Four particles with a Yukawa potential in two dimensions: the lowest level of each permutation symmetry

Four particles of equal mass move in the two-dimensional continuum at zero total momentum, with H = Σpᵢ²/2m + Σv(rᵢⱼ) over 6 pairs and v(r) = −exp(−0.2r)/r. Units are ħ = m = 1. Functions of their positions are sorted by Young diagrams, from the symmetric [4] to the antisymmetric [1,1,1,1]. Bound the bottom E of the spectrum for each diagram. Which orderings follow?

Bounds and ranges are rounded outwards (lower ends down, upper ends up). Gaps come from the printed numbers.

Pairs. At zero total momentum H is the sum over pairs of ap² + v with a = 2/4 (Hall–Post), so an even pair is above that operator's lowest even level, and an odd pair above its lowest odd one (0 if there is none). These are at least −1.810 and −0.073. On average, even pairs outnumber odd ones by the diagram's content, Σ(column − row).
Stars. H is also half the sum, over each choice of a central particle, of the others moving independently around it in ap² + v with a = 1/3 (Lévy-Leblond). They must fill its levels as if each column of the diagram were one kind of fermion. Let Fₙ be the sum of the lowest n states; labels such as 1p count the levels within a partial wave. A column of length n then contributes [(4 − n)Fₙ + nFₙ₋₁]/2. The lowest states are at or above −2.807 (1s), −0.174 (2s) and −0.169 (1p ×2).
diagram | content | even, odd pairs | pairs: E ≥
[4] | 6 | 6, 0 | −10.86
[3,1] | 2 | 4, 2 | −7.39
[2,2] | 0 | 3, 3 | −5.65
[2,1,1] | −2 | 2, 4 | −3.92
[1,1,1,1] | −6 | 0, 6 | −0.44
Stars beat pairs for none of these; for [1,1,1,1] they give 2 F₃ ≥ −6.30.

Upper bounds come from one determinant for each column, a product that has exactly that symmetry because the columns fill nested sets of oscillator orbitals, the lowest being exp(−r²/2s), filled in the order x, y, xx, xy, …. With Q quanta, their internal kinetic energy is (Q + 3)/2s, and their potential energy is a sum of Talmi integrals Iₖ, the means of v in the densities r²ᵏ exp(−r²/2s). As v is concave in r², any tangent α + λr² lies above it, and that solvable problem bounds E from the same side (envelope theory). The gap to the best lower bound is relative to the size of the lower bound.
diagram | Q | ⟨V⟩ | s | E ≤ | envelope: E ≤ | gap
[4] | 0 | 6I₀ | 0.16 | −8.28 | −1.91 | 24%
[3,1] | 1 | 4I₀ + 2I₁ | 0.416 | −3.81 | −0.68 | 48%
[2,2] | 2 | (11/4)I₀ + (5/2)I₁ + (3/4)I₂ | 0.916 | −1.84 | −0.17 | 67%
[2,1,1] | 2 | 2I₀ + 4I₁ | 1.06 | −1.49 | −0.17 | 62%
[1,1,1,1] | 4 | (25/4)I₁ − (5/2)I₂ + (9/4)I₃ | 5.76 | −0.11 | – | 75%

What follows. The bounds order 7 of the 10 pairs of diagrams, through chains of these steps: [4] is below [3,1], [2,2] and [2,1,1]; [3,1], [2,2] and [2,1,1] are below [1,1,1,1]. The step from [4] to [3,1] costs between 0.89 and 7.1.